Closed-form bounds for a 16-site piece of the square lattice in the Hubbard model

The sites, with one orbital each, lie on a square grid:

         1   2
 3   4   5   6   7   8
 9  10  11  12  13  14
        15  16

The 22 nearest-neighbour bonds are 1–2, 3–4–5–6–7–8, 9–10–11–12–13–14, 15–16, 1–5, 2–6, 3–9, 4–10, 5–11, 6–12, 7–13, 8–14, 11–15 and 12–16. The Hamiltonian is H = −t Σ hᵢⱼ + U Σ nᵢ↑nᵢ↓, where hᵢⱼ = Σσ (c†ᵢσ cⱼσ + h.c.) hops along a bond. Here t = 1 and U = 12, so energies are in units of t.

We bracket E₀, the lowest energy of this finite lattice model with 16 electrons, from the bond graph and its spectrum. Working figures are rounded, while bounds come from interval arithmetic.

Bounds are rounded outwards (lower ones down, upper ones up), and working figures to the nearest. Gaps and percentages come from the printed bounds, and a percentage after “at least” is rounded down.

The graph is bipartite, with the eight sites 1, 4, 6, 8, 9, 11, 13 and 16 on one sublattice and eight on the other, so by Lieb's theorem the ground state has spin 0. Its adjacency matrix A has no zero eigenvalues, and the eigenvalues are ±x, where y = x² solves y⁸ − 22y⁷ + 173y⁶ − 616y⁵ + 1014y⁴ − 694y³ + 200y² − 24y + 1 = 0. So x = 3.0953, 2.2840, 1.7508, 1.7376, 0.7853, 0.5227, 0.3557 and 0.3185. Dropping the repulsion gives E₀ ≥ −2Σx ≥ −21.700.

Langer and Mattis's bound splits H − 48 by spin, into two copies of Tσ + 3Σsᵢ(nᵢσ − ½), where Tσ is one spin's hopping and sᵢ = 2nᵢ,−σ − 1 = ±1 is conserved. With s the diagonal matrix of those signs, each is at least −½tr√(A² + 9 − 3(As + sA)). Changing sign on one sublattice reverses only the last term, so by concavity it can be dropped:
E₀ ≥ 48 − tr√(A² + 9) ≈ 48 − 2(4.3106 + 3.7705 + 3.4735 + 3.4669 + 3.1011 + 3.0452 + 3.0210 + 3.0169) = −6.4114, and the certified bound is E₀ ≥ −6.412.

Counting closed walks avoids the eigenvalues. From tr A² = 44, Jensen's inequality gives E₀ ≥ 48 − 16√(11/4 + 9) ≥ −6.846. The graph has 22 bonds, 44 two-bond paths, 92 three-bond paths, 20 three-armed stars, seven 4-cycles, 32 tailed 4-cycles and six 6-cycles, so tr A⁴ = 2×22 + 4×44 + 8×7 = 276 and tr A⁶ = 2×22 + 12×44 + 6×92 + 12×20 + 48×7 + 12×32 + 12×6 = 2156. The Gauss rule with these moments of y = x² has nodes at the roots of 155y² − 1397y + 1168, 0.933 and 8.080, with weights 11.932 and 4.068. It can only overestimate √(y + 9), whose fourth derivative is negative, so E₀ ≥ −6.418, which recovers 99% of the 0.434 that Jensen lost.

For upper bounds, let the two spins fill the negative levels of −A with opposite staggered potentials ±Δ. At Δ = 5.8, with ω = √(x² + Δ²), each eigenvalue ±x contributes −x²/ω to the hopping energy and Δ/ω to the total staggered moment.

x | eigenvalues | ω | x²/ω | Δ/ω
3.0953 | 2 | 6.5743 | 1.4573 | 0.8822
2.2840 | 2 | 6.2335 | 0.8369 | 0.9305
1.7508 | 2 | 6.0585 | 0.5060 | 0.9573
1.7376 | 2 | 6.0547 | 0.4987 | 0.9579
0.7853 | 2 | 5.8529 | 0.1054 | 0.9910
0.5227 | 2 | 5.8235 | 0.0469 | 0.9960
0.3557 | 2 | 5.8109 | 0.0218 | 0.9981
0.3185 | 2 | 5.8087 | 0.0175 | 0.9985

The hopping energy is −6.9810, and the moment per site is m = 0.96394. Each site's double occupancy is (1 − mᵢ²)/4, and uneven moments only lower the total, so this spin-density wave's repulsion is at most 48(1 − m²) ≈ 3.3993, and E₀ ≤ −3.581. A self-consistent unrestricted determinant reaches −3.586, with |n↑ − n↓| = 0.97 (1, 2, 3, 8, 9, 14, 15, 16), 0.96 (4, 7, 10, 13) and 0.95 (5, 6, 11, 12) on the sites in brackets.

A product of singlets puts the two-electron ground state on 1–5, 2–6, 3–9, 4–10, 7–13, 8–14, 11–15 and 12–16 (6 − √40 = −0.3246 each). The other 14 bonds average to zero, so E₀ ≤ −2.596.

With the unrestricted determinant, −6.412 ≤ E₀ ≤ −3.586, a gap of 79% of that state's binding energy from separate sites. A matrix-product state of bond dimension 200 reaches −4.503, so at least 32% of that gap is on the upper side. Redoing the closed-form constructions at other U, with Δ retuned (to 0, the free determinant, for U ≤ 1), gives:

U | E₀ ≥ | ≤ spin-density wave | ≤ product of singlets | gap to the best of these
0.5 | −19.869 | −19.699 | −14.124 | 0.86%
1 | −18.341 | −17.699 | −12.492 | 3.6%
2 | −15.927 | −13.932 | −9.888 | 14%
4 | −12.556 | −9.260 | −6.627 | 36%
8 | −8.602 | −5.226 | −3.777 | 65%
16 | −5.061 | −2.713 | −1.969 | 87%